Weighted clusters for the spin-1/2 Heisenberg model on a 1/4-depleted kagome lattice, J = (−0.5, 0.4, 0.4, 1)

Spins 1/2 sit on an infinite kagome lattice with 1/4 of its sites removed. Its 2D cell has nine sites (A1 to A3, B1 to B6), and A2(0,−1) is A2 shifted by (0,−1) cells. Each cell's 15 bonds form four symmetry classes:
class 1, J₁ = −0.5: B1–B2, B3–B5, B4–B6 (making dimers)
class 2, J₂ = 0.4: A1–B4, A1–B6, A2–B3, A2–B5, A3–B1, A3–B2 (making three-site paths)
class 3, J₃ = 0.4: B1–B4, B2–B3, B5–B6 (making dimers)
class 4, J₄ = 1: A1–A2(0,−1), A1–A3(1,−1), A2–A3(1,0) (making triangles)
H = Σ J Sᵢ·Sⱼ counts each bond once, with ħ = 1. Bound the ground-state energy per site, e.

Bounds are rounded outwards (lower ones down, upper ones up), and a tiny safety margin can shift even round values. Unless stated otherwise, gaps and percentages come from the printed numbers.

Let c₁, c₂, c₃, c₄ be the means of ⟨S·S⟩ over each class. Then e = −(1/6)c₁ + (4/15)c₂ + (2/15)c₃ + (1/3)c₄. Adding angular momenta shows −c₁ ≥ −1/4 on a bond, 2c₂ ≥ −1 on a two-arm star (A1, B4, B6), c₂ + c₃ ≥ −1 on a two-arm star (B1, A3, B4) and 3c₄ ≥ −3/4 on a triangle (A1, A2(0,−1), A3(1,−1)). Multiplying by 1/6, 1/15, 2/15 and 1/9 and summing gives e ≥ −0.3250.

Any state bounds e from above. These repeat a unit along the given cell vectors, perhaps with commuting or disjoint gates on top, so that interval arithmetic can evaluate them on the infinite lattice.
optimized unit | repeated by | e ≤
nine unentangled spins | (1,0) (0,1) | −0.1720
nine spins with 15 commuting gates exp(−iθSᶻSᶻ), one a bond, in local axes | (1,0) (0,1) | −0.2306
one 16-site and one 11-site cluster | (1,0) (1,−3) | −0.2340
one 16-site and one 11-site cluster joined by four 4-site and one 3-site gate | (1,1) (1,−2) | −0.2443

For Anderson's cluster bound, spread one cell's total couplings, −1.5 for c₁, 2.4 for c₂, 1.2 for c₃ and 3 for c₄, over the matching terms in a cluster, to make an operator W. Averaged over its symmetry copies, ⟨W⟩ = 9e in the ground state, so e ≥ λ/9 for its lowest eigenvalue λ. The weights can be tuned, and other terms added with weights that cancel over equivalent places, since neither changes that average. These are five of 46 clusters tried with tuned weights, each the best trade-off of bound and simplicity in its size range, except V, picked as a weaker contrast:
I, A1 with its four neighbours and two further sites: A1, B4, B6, A2(0,−1), A3(1,−1), B1, B5
II, A1 with its four neighbours and four further sites: A1, B4, B6, A2(0,−1), A3(1,−1), B1, B5, B2, B3
III, A1 with its four neighbours and six further sites: A1, B4, B6, A2(0,−1), A3(1,−1), B1, B5, B2, B3, A2, A3
IV, a class-1 bond with its three neighbours and eight further sites: B1, B2, A3, B3, B4, B5, B6, A1, A2, A1(0,1), A2(0,−1), A3(1,0), A3(1,−1)
V, a class-4 bond with its five neighbours and six further sites: A1, A2(0,−1), A3(1,−1), B4, B3(0,−1), B6, B5(0,−1), B1(1,−1), B2(1,−1), B1, B2(0,−1), B2, B1(0,−1)

The table has certified lower bounds on e, with the number of free weights in brackets. The gap is from a row's best bound to the best trial state's energy, relative to that energy's magnitude, 0.2443.
cluster | sites | bonds by class | equal weights | tuned weights | added pair terms | added four-site terms | gap | seconds
I | 7 | 1+2+2+3 | −0.3082 | −0.2813 (1) | none free | none free | 15% | <0.1
II | 9 | 3+2+3+3 | −0.3059 | −0.2700 (3) | −0.2672 (6) | −0.2643 (21) | 8.2% | 0.4
III | 11 | 3+6+3+3 | −0.2847 | −0.2651 (5) | −0.2640 (13) | −0.2626 (139) | 7.5% | 27
IV | 13 | 3+6+3+6 | −0.2847 | −0.2628 (6) | −0.2623 (22) | not run | 7.4% | 2
V | 13 | 5+6+2+3 | −0.2909 | −0.2789 (5) | −0.2750 (14) | not run | 13% | 2
On IV, tuned weights close 54% of the gap from −0.2847 and added pair terms 1.2%. The 11 sites of III beat the 13 of V by 0.0124.

Number the sites of IV from 1 to 13. Each row's terms share its weight evenly.
for | terms | equal weight | mean in a ground state of that W | tuned weight
c₁ | 1–2 | −0.5 | 0.220 | −0.651
c₁ | 4–6, 5–7 | −1 | 0.220 | −0.849
c₂ | 1–3, 2–3 | 0.8 | −0.468 | 0.271
c₂ | 4–9, 5–8 | 0.8 | −0.468 | 1.05
c₂ | 6–9, 7–8 | 0.8 | −0.468 | 1.079
c₃ | 1–5, 2–4 | 0.8 | −0.299 | 0.785
c₃ | 6–7 | 0.4 | −0.299 | 0.415
c₄ | 8–11, 9–10 | 1 | 0.000 | 1.153
c₄ | 8–13, 9–12 | 1 | 0.000 | 1.152
c₄ | 10–12, 11–13 | 1 | −0.750 | 0.695
Equal weights let c₄ be −0.750 on 10–12 but 0.000 on the equivalent 8–13. Tuning gives these two terms the weights 0.35 and 0.58, and both means become −0.223 in a mixture of the tuned W's lowest states. For total Sᶻ = 1/2, 3/2, 5/2, 7/2, 9/2, W's lowest levels are −2.3648, −2.3567, −2.1996, −1.9138, −1.5455, and no other sector goes below the least of them. With these rounded weights, interval Cholesky factorization proves W ≥ −2.3649, so e ≥ −0.2628.

That optimum still tells apart operators that the lattice makes equivalent. Added terms equalize the sets (a) and (b) in turn, each the best of up to four tried, using three of the 16 further free weights.
set | added terms | mean just before its turn | weight
(a) | S·S on 1–10, 2–11 | −0.019 | 0.021
(a) | S·S on 4–13, 5–12 | −0.069 | −0.021
(b) | S·S on 1–9, 2–8 | 0.038 | 0.0482
(b) | S·S on 3–6, 3–7 | 0.027 | −0.176
(b) | S·S on 4–8, 5–9 | 0.049 | 0.1278
The ten earlier weights are now −0.5624, −0.9376, 0.2004, 1.0091, 1.1905, 0.6616, 0.5384, 1.1496, 1.1587, 0.6917. With this rounding, W ≥ −2.3619, so e ≥ −0.2625, a gain of 0.0003. With unrounded weights, the two steps bring 44% and 56% of the gain. The table's −0.2623 comes from a separate certificate, with all 22 free weights tuned to seven decimals.

The best lower bound is the table's entry for IV with added pair terms, whose certificate isn't printed. So −0.2623 ≤ e ≤ −0.2443, which is 0.0723 to 0.0903 below the unentangled state's −0.1720. Diagonalizing 18 sites with periods (1,0) (1,−2) gives an uncertified −0.2558.
uncertified mean | optimum of cluster IV | best trial state | difference × coefficient in e
c₁ | 0.1984 | 0.1959 | 0.0004
c₂ | −0.3763 | −0.3416 | 0.0093
c₃ | −0.4116 | −0.3820 | 0.0039
c₄ | −0.2218 | −0.2090 | 0.0043
The last column adds up to 0.0179, which differs from cluster IV's gap of 0.0180 owing to rounding.

Retuning cluster IV, without added terms, at other values of J₃ gives these bounds, beside its uncertified means:
J₃ | e ≥ | c₁ | c₂ | c₃ | c₄
−0.2 | −0.2372 | 0.25 | −0.42 | 0.20 | −0.21
0 | −0.2251 | 0.25 | −0.43 | −0.09 | −0.20
0.2 | −0.2395 | 0.24 | −0.41 | −0.28 | −0.21
0.6 | −0.2940 | 0.16 | −0.33 | −0.52 | −0.23
0.8 | −0.3309 | 0.13 | −0.28 | −0.59 | −0.24
1.2 | −0.4151 | 0.08 | −0.20 | −0.67 | −0.24
Used as a trial state at another J₃, the original ground state has energy e + ((1/3)c₃)(J₃ − 0.4), which can't be below that row's bound. Since e ≤ −0.2443, J₃ = 1.2 gives c₃ ≥ (−0.4151 + 0.2443)/(4/15) ≥ −0.641 and J₃ = 0 gives c₃ ≤ (−0.2251 + 0.2443)/(−2/15) ≤ −0.144.